Casimir inequalities for the spin-(5/2, 1) Heisenberg cross-coupled ladder

Each cell n ∈ ℤ has spins aₙ and bₙ of lengths 5/2 and 1 (ħ = 1), and

H = Σₙ [2 (aₙ·aₙ₊₁ + bₙ·bₙ₊₁) + 3 aₙ·bₙ + aₙ·bₙ₊₁ + bₙ·aₙ₊₁].

Bound the ground-state energy per cell, e, in exact rationals by adding angular momenta.

Bounds and percentage ranges are rounded outwards (lower ends down, upper ends up), but a fraction's decimal after ≈ is rounded to the nearest. The gap and percentages come from the printed bounds.

Averaged over n, let x = ⟨aₙ·aₙ₊₁⟩, y = ⟨bₙ·bₙ₊₁⟩, z = ⟨aₙ·bₙ⟩ and u = ⟨aₙ·bₙ₊₁ + bₙ·aₙ₊₁⟩/2, so that e = 2x + 2y + 3z + 2u. A block here is two groups of spins, with one coupling inside each and one between them. The pairs in a group of total length A add up to [A(A + 1) − Σs(s + 1)]/2, and groups of lengths A ≥ B have a scalar product in [−B(A + 1), AB]. A block's lowest level, averaged over its images under the lattice's symmetries, is a linear inequality on the means, and a linear program combines these.

Single bonds give x ≥ −35/4, y ≥ −2, z ≥ −7/2 and u ≥ −7/2, so e ≥ −35/2 − 4 − 21/2 − 7 = −39.

Blocks of three spins:
- a₂·(a₁ + a₃) ≥ −5/2×(5 + 1), so x ≥ −15/2 (the last optimum had −35/4).
- With a₁ + b₁ of length 3/2, 5/2 or 7/2, 5 a₂·(a₁ + b₁) + 7 a₁·b₁ is at least −105/4 − 49/2 = −203/4, −175/4 − 7 = −203/4 or −225/4 + 35/2 = −155/4, so 5x + 7z + 5u ≥ −203/4 (was −343/4).
- b₂·(b₁ + b₃) ≥ −1×(2 + 1), so y ≥ −3/2 (was −2).
- With b₁ + a₂ of length 3/2, 5/2 or 7/2, 7 b₂·(b₁ + a₂) + 2 b₁·a₂ is at least −35/2 − 7 = −49/2, −49/2 − 2 = −53/2 or −63/2 + 5 = −53/2, so 7y + 7z + 2u ≥ −53/2 (was −91/2).
Then e = (2/21)x + (8/21)(5x + 7z + 5u) + (5/3)y + (1/21)(7y + 7z + 2u) ≥ −5/7 − 58/3 − 5/2 − 53/42 = −500/21 ≈ −23.8095. An optimal point is x = −15/2, y = −3/2, z = −107/42, u = 11/12.

Blocks of four spins:
- With a₂ + b₂ of length 3/2, 5/2 or 7/2, 5 (a₁ + a₃)·(a₂ + b₂) + 12 a₂·b₂ is at least −45 − 42 = −87, −75 − 12 = −87 or −105 + 30 = −75, so 5x + 6z + 5u ≥ −87/2 (was −4049/84).
- b₂·(b₁ + a₂ + b₃) ≥ −1×(9/2 + 1), so 2y + z ≥ −11/2 (was −233/42).
Then e = (2/5)(5x + 6z + 5u) + (4/5)y + (3/5)(2y + z) ≥ −87/5 − 6/5 − 33/10 = −219/10 = −21.9. An optimal point is x = −1343/180, y = −3/2, z = −5/2, u = 317/180. Such blocks of five or six gain nothing in x, y, z and u alone.

Bring in the uncoupled p = ⟨aₙ·aₙ₊₂⟩, which must cancel in the end:
- Of the 18 choices of length for a₁ + a₂ and b₁ + b₂, 6 (a₁ + a₂)·(b₁ + b₂) + 3 a₁·a₂ + 10 b₁·b₂ is least at (0, 0), (3, 2) and (4, 2), the first giving 0 − 105/4 − 20 = −185/4, so 3x + 10y + 12z + 12u ≥ −185/4.
- With a₁ + b₂ + a₃ of length 0, 1, 2, 3, 4, 5 or 6, 12 a₂·(a₁ + b₂ + a₃) + 5 (a₁·b₂ + a₁·a₃ + b₂·a₃) is at least −195/4, −343/4, −471/4, −555/4, −595/4, −615/4 or −615/4, so 24x + 12z + 10u + 5p ≥ −615/4.
- a₁·a₃ ≤ 5/2×5/2, so p ≤ 25/4.
Then e = (2/37)(3x + 10y + 12z + 12u) + (52/259)(5x + 6z + 5u) + (9/259)(24x + 12z + 10u + 5p) + (27/37)(2y + z) − (45/259)p ≥ −5/2 − 2262/259 − 5535/1036 − 297/74 − 1125/1036 = −802/37 ≈ −21.6757. An optimal point is x = −7, y = −361/296, z = −453/148, u = 73/37, p = 25/4.

Bring in the uncoupled q = ⟨aₙ·bₙ₊₂ + bₙ·aₙ₊₂⟩/2, which must cancel in the end:
- With a₁ + b₁ + b₂ + a₃ of length 0, 1, 2, 3, 4, 5, 6 or 7, 2 a₂·(a₁ + b₁ + b₂ + a₃) + a₁·b₁ + a₁·b₂ + a₁·a₃ + b₁·b₂ + b₁·a₃ + b₂·a₃ is at least −43/4, −67/4, −87/4, −99/4, −103/4, −103/4, −99/4 or −91/4, so 4x + y + 3z + 4u + p + q ≥ −103/4.
- With a₁ + b₁ + b₂ of length ½, 3/2, 5/2, 7/2 or 9/2, −a₃·(a₁ + b₁ + b₂) + a₁·b₁ + a₁·b₂ + b₁·b₂ is at least −29/4, −33/4, −33/4, −29/4 or −21/4, so y + z − p − q ≥ −33/4.
Then e = (2/9)(4x + y + 3z + 4u + p + q) + (2/9)(5x + 6z + 5u) + (7/9)(2y + z) + (2/9)(y + z − p − q) ≥ −103/18 − 29/3 − 77/18 − 11/6 = −43/2 = −21.5. An optimal point is x = −7, y = −1, z = −7/2, u = 5/2, p = 25/4, q = −5/2.

All two-group blocks of up to six among seven consecutive spins (ordered a₁, b₁, a₂, …), with 10 unknowns, stay at −43/2. The uncoupled p and q were picked with hindsight, by trying subsets of the means in this program's certificate.

From above, take products of blocks in which two groups at full length are coupled to their least total spin. The projection theorem gives the moments, and a bond between blocks has their product. Periods of 1, 2, 3 and 4 cells were searched.
- Single spins, repeated every two cells: point a₁, b₂ up and b₁, a₂ down. Then x = −25/4, y = −1, z = −5/2 and u = 5/2, so e ≤ −17.
- Pairs, repeated every two cells: couple a₁ with b₁ to total spin 3/2, pointing up, so that ⟨a₁·b₁⟩ = −7/2, ⟨aᶻ₁⟩ = 21/10 and ⟨bᶻ₁⟩ = −3/5; likewise a₂ with b₂, pointing down. Then x = −441/100, y = −9/25, z = −7/2 and u = 63/50, so e ≤ −438/25 = −17.52.
- Up to four spins, repeated every four cells: couple a₁ + b₂ + a₃ (spin 6) with a₂ to total spin 7/2, pointing up, so that, for example, ⟨a₂·b₂⟩ = −35/12, ⟨a₁·a₂⟩ = −175/24, ⟨bᶻ₂⟩ = 49/54, ⟨aᶻ₁⟩ = 245/108 and ⟨aᶻ₂⟩ = −35/18; couple b₃ + a₄ + b₅ (spin 9/2) with b₄ to total spin 7/2, pointing down, so that, for example, ⟨a₄·b₄⟩ = −55/18, ⟨b₃·b₄⟩ = −11/9, ⟨aᶻ₄⟩ = −385/162, ⟨bᶻ₃⟩ = −77/81 and ⟨bᶻ₄⟩ = 7/9. Then x = (−2×175/24 − 2×94325/17496)/4 = −55475/8748, y = (−2×3773/4374 − 2×11/9)/4 = −9119/8748, z = (−2×18865/8748 − 35/12 − 55/18)/4 = −89975/34992 and u = (2×2695/1458 + 4×5/2 + 2×1715/972)/8 = 25115/11664, so e ≤ −635987/34992 ≈ −18.1752.

Numerically, locally translation-invariant density matrices on 6 spins certify e ≥ −20.998 (2 s for the best cluster tried), and a matrix-product state of bond dimension 32 certifies e ≤ −20.410 (2 s). The gap between the rational bounds −43/2 and −635987/34992 is 3.32, about 16% of |e| ≈ 20.410. By the numerical bounds, the rational lower bound's own error is 15 to 33% of that gap.

The matrix-product state has x = −6.684, y = −1.054, z = −3.159, u = 2.272, p = 5.050 and q = −1.865 (uncertified). Its excess over −43/2, which includes its own error, is the sum of each inequality's slack times its multiplier:

inequality | slack | multiplier | product
4x + y + 3z + 4u + p + q ≥ −103/4 | 0.756 | 2/9 | 0.168
5x + 6z + 5u ≥ −87/2 | 2.486 | 2/9 | 0.552
2y + z ≥ −11/2 | 0.233 | 7/9 | 0.181
y + z − p − q ≥ −33/4 | 0.852 | 2/9 | 0.189

These products, from the rounded means, add up to 1.090.